Random isotopes in a harmonic triangular superlattice: the zero-point energy

Atoms of mass 1 (A) and 2 (B) on the infinite triangular superlattice (a triangular lattice with A on one of its three sublattices and B on the others) have one displacement x each. An A site (1/3 of all) has 6 AB bonds, and a B site has 3 AB bonds and 3 BB bonds. A bond costs ½K(x_i − x_j)², with K = 4 (AB) and 1 (BB). Independently, with probability 3/4, each atom has its mass multiplied by 4.
Bound the quantum ground-state energy per atom, e, with ħ = 1.

Bounds and ranges, including those in percent, are rounded outwards (lower ends down, upper ends up). Gaps and other percentages come from the printed bounds.

Let ξ = 1 or 1/4 be the factor on an atom's inverse mass, so that ξ_k = ⟨ξᵏ⟩ = 7/16, 19/64, 67/256, 259/1024. With D the force-constant matrix in mass-weighted coordinates, e = ½ tr √D per atom. This is 1.67111 to 1.67117 if every ξ = 1, and 0.83555 to 0.83559 if every ξ = 1/4. It is jointly concave in the ξ's and, as a trace norm, jointly convex in their square roots. By Jensen's inequality, the uniform crystal with ξ = 7/16 gives e ≤ 1.1054, and that with ξ = 25/64 = ⟨√ξ⟩² gives e ≥ 1.0444. The latter is also the energy of two pure domains, up to rounding.

At most μ₀ = 1 mode per atom can have ω > 0. The moments μ_k = tr Dᵏ per atom are sums over closed walks on the atoms. Staying has the weight 24/m on A and 15/m on B, and stepping along a bond −K/m. Using one atom j times brings a factor ξ_j:
μ₁ = 13ξ₁ = 91/16
μ₂ = (459/2)ξ₂ + (65/2)ξ₁² = 38069/512
μ₃ = (19557/4)ξ₃ + (6093/4)ξ₁ξ₂ − 48ξ₁³ = 6035181/4096
μ₄ = (901611/8)ξ₄ + (81153/2)ξ₁ξ₃ + (94659/8)ξ₂² − (1311/2)ξ₁²ξ₂ + 544ξ₁⁴ ≈ 34177.14

Now 2e sums ω over the modes, and μ_k sums ω²ᵏ. By Hölder's inequality, e ≤ ½√(μ₀μ₁) ≤ 1.1925 and e ≥ ½√(μ₁³/μ₂) ≥ 0.7865. Polynomials that are nonnegative for ω ≥ 0 and have no odd power beyond ω, summed over the modes, do better:
(ω − 2)²(ω − 4.5)²(ω² + 13ω + 51.25) = ω⁶ − 57.5ω⁴ + 1647.8125ω² − 4943.25ω + 4151.25 ≥ 0, so 9886.5e ≤ 4151.25μ₀ + 1647.8125μ₁ − 57.5μ₂ + μ₃, or e ≤ 1.0845.
ω(ω − 2)²(ω − 5)²(59ω³ + 826ω² + 3971ω + 6860) = 59ω⁸ − 3522ω⁶ + 68219ω⁴ − 563300ω² + 686000ω ≥ 0, so 1372000e ≥ 563300μ₁ − 68219μ₂ + 3522μ₃ − 59μ₄, or e ≥ 0.9507.

Such polynomials with n double roots need the moments up to μ_2n, and the best roots are Gauss nodes. The moments are exact, from an expansion in the fluctuations of ξ with the listed number of terms.
n | μ_2n/μ_(2n−1) | terms | e ≥ | e ≤ | gap/upper bound | seconds from n − 1 to n
2 | 23.2 | 416 | 0.966 | 1.082 | 11% | 0.003
3 | 24.9 | 3038 | 1.020 | 1.054 | 3.2% | 0.01
4 | 25.1 | 20120 | 1.0314 | 1.0510 | 1.9% | 0.05
5 | 25.2 | 127072 | 1.0400 | 1.0493 | 0.89% | 0.3
6 | 25.2 | 781734 | 1.0415 | 1.0479 | 0.61% | 2
The moments haven't caught up with the lower bound from uniform crystals, and 1.0444 ≤ e ≤ 1.0479.

The random mixture lies at most 0.34% above two pure domains. At other probabilities, with n = 5 or the domains for the lower bound:
probability | μ₁ | μ₂ | e ≥ | e ≤ | excess over domains
0.1 | 12.025 | 235.79 | 1.58755 (domains) | 1.59004 | at most 0.16%
0.25 | 10.5625 | 197.17 | 1.4622 (domains) | 1.4662 | at most 0.28%
0.5 | 8.125 | 134.62 | 1.2533 (domains) | 1.2584 | at most 0.41%
0.9 | 4.225 | 39.292 | 0.9191 (domains) | 0.9230 | at most 0.43%